Moment hierarchy for the spin-3/2 Heisenberg model on a modulated body-centred cubic lattice, J = (−1, 0.6, 0.5)

Spins 3/2 sit on an infinite body-centred cubic lattice with a periodic pattern of couplings. Its 3D cell has two sites (A1, A2), and A2(1,1,0) is A2 shifted by (1,1,0) cells. Each cell's eight bonds form three symmetry classes:
class 1, J₁ = −1: A1–A2, A1–A2(1,1,0) (making chains)
class 2, J₂ = 0.6: A1–A2(0,0,1), A1–A2(1,1,1) (making chains)
class 3, J₃ = 0.5: A1–A1(1,0,0), A1–A1(0,1,0), A2–A2(1,0,0), A2–A2(0,1,0) (making sheets)
H = Σ J Sᵢ·Sⱼ counts each bond once, with ħ = 1. Bound the ground-state energy per site, e.

Bounds and proved ranges are rounded outwards (lower ends down, upper ends up), and a tiny safety margin can shift even round values. Gaps and percentages come from the printed numbers.

Let c₁, c₂, c₃ be the means of ⟨S·S⟩ over each class. Then e = −c₁ + 0.6 c₂ + c₃. Adding angular momenta shows −c₁ ≥ −9/4 on a bond, 2c₂ + 2c₃ ≥ −21/2 on a four-arm star (A1, A1(1,0,0), A1(−1,0,0), A2(0,0,1), A2(1,1,1)) and 2c₂ + 4c₃ ≥ −15 on a six-arm star (A1, A1(1,0,0), A1(−1,0,0), A1(0,1,0), A1(0,−1,0), A2(0,0,1), A2(1,1,1)). Multiplying by 1, 0.1 and 0.2 and summing gives e ≥ −6.3000.

Any state bounds e from above. These repeat a unit along the given cell vectors, perhaps with commuting or disjoint gates on top, so that interval arithmetic can evaluate them on the infinite lattice.
optimized unit | repeated by | e ≤
four unentangled spins | (1,1,0) (1,0,−1) (1,−1,0) | −5.85 + 10⁻⁶
four spins with 16 commuting gates exp(−iθSᶻSᶻ), one a bond, in local axes | (1,1,0) (1,0,−1) (1,−1,0) | −5.9770
one 8-site cluster | (1,0,1) (1,0,−1) (0,2,0) | −5.9028
one 8-site cluster joined by four 2-site gates | (1,0,1) (1,0,−1) (0,2,0) | −5.9166

The matrix ⟨P†Q⟩ over any list of operators is positive semidefinite in every state. A ground state averaged over symmetries keeps its energy, so entries can be equated under translations and 8 point operations, and many vanish or coincide by spin symmetries and time reversal. Optimizing over the remaining entries, or moments, is a semidefinite program, whose dual certificate is verified in interval arithmetic. The list is centred on A1, with 1 included, and reach is the sum of an operator's sites' distances from the centre, in bonds. For example, with A1, A2, A2(0,0,1) as sites 0 to 2, the matrix's real part, summed over components, includes
P \ Q | S₀ | S₁ | S₂ | iS₀×S₁ | iS₀×S₂
S₀ | 15/4 | c₁ | c₂ | −c₁ | −c₂
S₁ | c₁ | 15/4 | ⟨S₁·S₂⟩ | c₁ | 0
S₂ | c₂ | ⟨S₁·S₂⟩ | 15/4 | 0 | c₂
iS₀×S₁ | −c₁ | c₁ | 0 | 225/16 − c₁ − ⟨(S₀·S₁)²⟩ | (15/4)⟨S₁·S₂⟩ − Re⟨(S₀·S₁)(S₀·S₂)⟩
iS₀×S₂ | −c₂ | 0 | c₂ | (15/4)⟨S₁·S₂⟩ − Re⟨(S₀·S₁)(S₀·S₂)⟩ | 225/16 − c₂ − ⟨(S₀·S₂)²⟩

rung | operators added (how many) | moments | e ≥ | relative gap to −5.9770 | uncertified c₁, c₂, c₃ | seconds
1 | Sᵢ to reach 1 (9) | 12 | −9.7501 | 63% | 3.75, −3.75, −3.75 | <0.1
2 | Sᵢ to reach 2 (35) | 53 | −9.7501 | 63% | 3.75, −3.75, −3.75 | <0.1
3 | Sᵢ·Sⱼ on bonds to reach 1 (8) | 67 | −9.7501 | 63% | 3.75, −3.75, −3.75 | <0.1
4 | Sᵢ×Sⱼ on bonds to reach 1 (8) | 67 | −6.2060 | 3.8% | 2.24, −2.49, −2.47 | <0.1
5 | rank-2 SᵢSⱼ on bonds to reach 1 (8) | 67 | −6.2060 | 3.8% | 2.24, −2.49, −2.47 | <0.1
6 | products of spins two steps apart to reach 2 (162) | 829 | −6.0772 | 1.7% | 2.21, −2.44, −2.41 | 0.8
7 | three-spin products to reach 2 (112) | 1096 | −6.0729 | 1.6% | 2.21, −2.43, −2.40 | 2
8 | Sᵢ to reach 3 (91); Sᵢ·Sⱼ on bonds to reach 3 (64); Sᵢ×Sⱼ on bonds to reach 3 (64); rank-2 SᵢSⱼ on bonds to reach 3 (64) | 3246 | −6.0416 | 1.1% | 2.21, −2.41, −2.38 | 16
Rank 2 is the symmetric traceless part of the tensor product, and pairs two steps apart get all three products. Three-spin products live on connected triples, as Sᵢ(Sⱼ·Sₖ) and Sᵢ·(Sⱼ×Sₖ). The levels of a bond require −c₁ ≥ −2.25, but rungs 1, 2 and 3 have −3.75, −3.75 and −3.75. Rung 4 has −2.24.

Starting from rung 7's −6.0729, each group of operators is either dropped or extended by one shell, and the extensions' gains were used to choose rung 8:
operators | e ≥ if dropped | next reach (how many) | moments | e ≥ if extended
Sᵢ | −6.1125 | 3 (91) | 2420 | −6.0479
Sᵢ·Sⱼ on bonds | −6.0761 | 3 (64) | 1655 | −6.0717
Sᵢ×Sⱼ on bonds | −6.0892 | 3 (64) | 2163 | −6.0647
rank-2 SᵢSⱼ on bonds | −6.0729 | 3 (64) | 2634 | −6.0729
products of spins two steps apart | −6.1282 | not run | – | –
three-spin products | −6.0772 | not run | – | –
Dropping products of spins two steps apart costs most, 0.0553 or 58% of that rung's gap. Of the extensions that were run, that of Sᵢ gains most, 0.025 or 26% of that rung's gap. Adding Sᵢ×Sⱼ on bonds gained 3.5441 at first, but only 0.0163 of that is lost by dropping them now.

Rung 8 raises the −6.3000 worked out above to −6.0416, with a separate certificate that isn't printed. So −6.0416 ≤ e ≤ −5.9770, which is 0.1270 to 0.1916 below the unentangled state's −5.85. Quantum Monte Carlo on 1200 sites at temperature 1/20 gives an uncertified −6.0058 ± 0.0012, 55% of the way from the lower bound to the upper. Minimizing and maximizing a mean under rung 7 and e ≤ −5.9770 bounds it too.
symmetry-averaged mean | rung 8, uncertified | best trial state | proved range
c₁ | 2.210 | 2.200 | ≥ 2.068
c₂ | −2.415 | −2.380 | −2.620 to −2.158
c₃ | −2.383 | −2.349 | −2.494 to −2.224
S·S on A1–A2(1,0,0) (2 steps) | −2.270 | not run | −2.501 to −1.989
S·S on A1–A1(1,1,0) (2 steps) | 2.221 | not run | ≥ 2.039
S·S on A1–A1(1,0,1) (3 steps) | 2.208 | not run | ≥ 1.908
S·S on A1–A2(2,0,0) (3 steps) | 2.209 | not run | not run
S·S on A1–A1(1,−1,1) (4 steps) | −2.242 | not run | not run

At other values of J₃, rung 7 and a state with commuting gates, its repeating unit and angles chosen afresh for each row, give these bounds, beside the rung's uncertified means:
J₃ | e ≥ | e ≤ | relative gap | c₁ | c₂ | c₃ | S·S on A1–A2(1,0,0)
−0.1 | −4.1883 | −4.1286 | 1.4% | 2.21 | −2.57 | 2.15 | 2.15
0.1 | −4.1979 | −4.1328 | 1.6% | 2.21 | −2.56 | −2.23 | −2.21
0.3 | −5.1207 | −5.0447 | 1.5% | 2.22 | −2.49 | −2.35 | −2.28
0.7 | −7.0395 | −6.9217 | 1.7% | 2.20 | −2.39 | −2.43 | −2.27
0.9 | −8.0149 | −7.8744 | 1.8% | 2.19 | −2.36 | −2.45 | −2.26
1.3 | −9.9824 | −9.7945 | 1.9% | 2.18 | −2.31 | −2.47 | −2.24